A wire network of four cells at flux 1/6 per square

1 · ·
2 3 4

Equal digits mark the unit squares of one cell, and thin wires follow the cells' outlines. With f = 1/6 flux quanta per square, bound the lowest eigenvalue λ of (−i d/ds − a)², where a is the vector potential along a wire and junctions are Kirchhoff. In a superconductor, λ sets the Little–Parks shift of Tc.

Bounds are rounded outwards (lower ones down, upper ones up). Percentages come from the printed bounds.

From the picture's lower left corner, the junctions are at A(0, 1), B(1, 1), C(2, 1), D(1, 0), E(2, 0). A ring of length P whose flux is δ from an integer costs at least (2πδ/P)². Share out each wire's kinetic energy among rings:

cells enclosed | wires | P | flux | level | share | share×level ≥
1 | AB AB′ | 4 | 1/6 | π²/144 | 1/2 | 0.0342
4 | CE CE′ | 4 | 1/6 | π²/144 | 1/2 | 0.0342
1, 2 | AB′ AD BD | 6 | 1/3 | π²/81 | 1/2 | 0.0609
2, 3 | AB AD BC CE DE | 6 | 1/3 | π²/81 | 1/2 | 0.0609
3, 4 | BC BD CE′ DE | 6 | 1/3 | π²/81 | 1/2 | 0.0609

No wire's shares may exceed 1 in all, and each wire collects share×level from every ring through it. The phase θ is for later.

wire | cells beside it | ℓ | θ = 2πf∫x dy | share used | cost per probability
AB | 1, 2 | 1 | 0 | 1 | 0.0342 + 0.0609 = 0.0951
AB′ | 1 | 3 | −π/3 | 1 | 0.0342 + 0.0609 = 0.0951
AD | 2 | 2 | 0 | 1 | 0.0609 + 0.0609 = 0.1218
BC | 3 | 1 | 0 | 1 | 0.0609 + 0.0609 = 0.1218
BD | 2, 3 | 1 | −π/3 | 1 | 0.0609 + 0.0609 = 0.1218
CE | 3, 4 | 1 | −2π/3 | 1 | 0.0342 + 0.0609 = 0.0951
CE′ | 4 | 3 | −π | 1 | 0.0342 + 0.0609 = 0.0951
DE | 3 | 1 | 0 | 1 | 0.0609 + 0.0609 = 0.1218

The cheapest wire bounds the whole, so λ ≥ 0.0951, set by AB, AB′, CE and CE′. From above, London's trial state has constant modulus. If its phase winds (0, 0, 0, 0) times around the cells, its loop currents 2πj obey Kirchhoff's equations, with lengths as resistances and winding − flux as the source:

4j₁ − j₂ = −1/6
−j₁ + 4j₂ − j₃ = −1/6
−j₂ + 4j₃ − j₄ = −1/6
−j₃ + 4j₄ = −1/6

Thus j = (−4, −5, −5, −4)/66, and Σj×(right side) = 1/22. Times 4π², over the total length 13, this gives λ ≤ 0.1381. The windings (0, 0, 1, 0) give the next-lowest value, 0.5498.

Solving on each wire gives an exact count. The levels below k² number Σ⌊kℓ/π⌋ plus the negative pivots of the Hermitian matrix with diagonal Σ cot kℓ and off-diagonals −Σexp(iθ)/sin kℓ.

Here every kℓ is below π, so only the pivots count.

k | pivots, A to E | count
0.3697 | 4.17, 5.37, 4.23, 3.04, 0.00043 | 0
0.3698 | 4.17, 5.36, 4.23, 3.04, −0.0021 | 1

The count gives 0.136678 ≤ λ ≤ 0.136753. The rings reach 70% of that upper bound, and London's exceeds it by 0.98%.

The three methods at this and other fields:

flux f | rings' bound, best shares | λ | London's bound | windings
1/12 | 0.0245 | 0.0344 to 0.0345 | 0.0346 | (0, 0, 0, 0)
1/6 | 0.0983 | 0.136678 to 0.136753 | 0.139 | (0, 0, 0, 0)
1/4 | 0.214 | 0.297 to 0.298 | 0.311 | (0, 0, 0, 0)
1/3 | 0.159 | 0.391 to 0.392 | 0.504 | (0, 0, 1, 0)
5/12 | 0.236 | 0.462 to 0.463 | 0.585 | (0, 0, 1, 0)
1/2 | 0.308 | 0.452 to 0.453 | 0.560 | (0, 1, 0, 1)